Diffusion coefficient of an exclusion process whose hops depend on four neighbours

Each site of an infinite chain is empty (0) or holds a particle (1). Strings of adjacent sites change at these rates:
001000 ⇌ 000100: 5 both ways
001011 ⇌ 000111: 1 both ways
011001 ⇌ 010101: 1 both ways
011010 ⇌ 010110: 1 both ways
011011 ⇌ 010111: 3 both ways
101001 ⇌ 100101: 1 both ways
101010 ⇌ 100110: 1 both ways
101011 ⇌ 100111: 3 both ways
111000 ⇌ 110100: 1 both ways
111001 ⇌ 110101: 3 both ways
111010 ⇌ 110110: 3 both ways
111011 ⇌ 110111: 1 both ways
In equilibrium the sites are independent, and 0, 1 have probabilities 1/3, 2/3. Particles are conserved, so there is no gap: if nothing else is conserved, hydrodynamics predicts that a wave of small wave number k relaxes at the rate Dk². Bound the Green–Kubo coefficient D.

Bounds are rounded outwards (lower ones down, upper ones up). Percentages come from the printed bounds, and the one after “at least” is rounded down.

The density is 2/3, and the particle number's variance per site is χ = 2/9. By the Varadhan–Spohn formula, Dχ is the infimum of ΣPc(d + δG)². The sum is over the forward moves, of probability P, rate c and particle displacement d, and δG is the change in any weighted count G of local patterns. G = 0 gives Dχ ≤ (2/729)(5) + (8/729) + (8/729) + (8/729) + (16/729)(3) + (8/729) + (8/729) + (16/729)(3) + (8/729) + (16/729)(3) + (16/729)(3) + (32/729) = 94/243, so D ≤ 47/27.

Upper bounds. Let N count a pattern, with * for any site. Scaling one count optimally removes b²/A, where b = ΣPc·d·δG and A = ΣPc·δG². For G = N(1*111) − N(111*1), the flux Pc, in units of 1/59049, splits by (d, δG) as (1, −1): 4992, (1, 0): 15034, (1, 1): 2656, (1, 2): 160. The distinct gains from a pattern of up to 5 sites that contains no 0, alone or less its mirror image:
G | b | A | D ≤
N(1**11) | −16/2187 | 0.3569 | 1.741
N(1*111) | −112/6561 | 0.1813 | 1.734
N(1**11) − N(11**1) | −32/2187 | 928/6561 | 1.734
N(1*111) − N(111*1) | −224/6561 | 0.1404 | 1.704
Together, N(1*111) − N(111*1), N(1*11) − N(11*1) and N(1**11) − N(11**1) have A = [[8288,4896,4192], [4896,9072,−2304], [4192,−2304,8352]]/59049 and b = (−224/6561, 0, −32/2187). The weights −A⁻¹b = (0.766, −0.521, −0.425) remove b·A⁻¹b, and give D ≤ 1.652.

Lower bounds. Take other reversible rates a, of either sign, on the same moves, such that forward minus backward rates in a window equal h(window less its last site) − h(window less its first). Then ΣPa·δG = 0 for every G, and Cauchy–Schwarz gives Dχ ≥ (ΣPad)²/Σ(Pa²/c).
With each rule padded to 6 sites, take a = −5 for 001000→000100, 2 for 001011→000111, 5 for 011001→010101, 2 for 011010→010110, 4 for 011011→010111, 5 for 101001→100101, 5 for 101010→100110, 7 for 101011→100111, 2 for 111000→110100, 7 for 111001→110101, 4 for 111010→110110, 6 for 111011→110111. Then h = −5[**1**] + 5[**1*1] + 5[**11*] − 3[**111] − 5[*1**1] + 3[*1*11] + 5[*11**] − 3[*111*] − 5[1**1*] + 5[1*1**] + 3[11*1*] − 3[111**], where brackets test a pattern. So Dχ ≥ (26/27)²/(7654/2187), and D ≥ 1.192.

Optimizing over all patterns, or all such rates, within a window:
sites | independent choices of a | D ≥ | D ≤ | seconds
2 | – | – | 1.741 | <0.01
3 | – | – | 1.741 | <0.01
4 | – | – | 1.741 | <0.01
5 | – | – | 1.652 | 0.01
6 | 2 | 1.192 | 1.527 | 0.04
7 | – | – | 1.513 | 0.2
8 | 4 | 1.292 | 1.503 | 0.6
10 | 15 | 1.370 | – | 1

So 1.370 ≤ D ≤ 1.503, a width of 8.8% of the upper bound. The uncorrelated estimate G = 0 is too high by at least 15%. With the same rates at other densities (a on 8 sites, G on 7):
density | bound from G = 0 | D ≥ | D ≤
2/11 | 2.434 | 1.046 | 1.919
2/5 | 1.480 | 0.5159 | 0.9644
6/7 | 1.712 | 1.448 | 1.611
18/19 | 1.358 | 1.283 | 1.336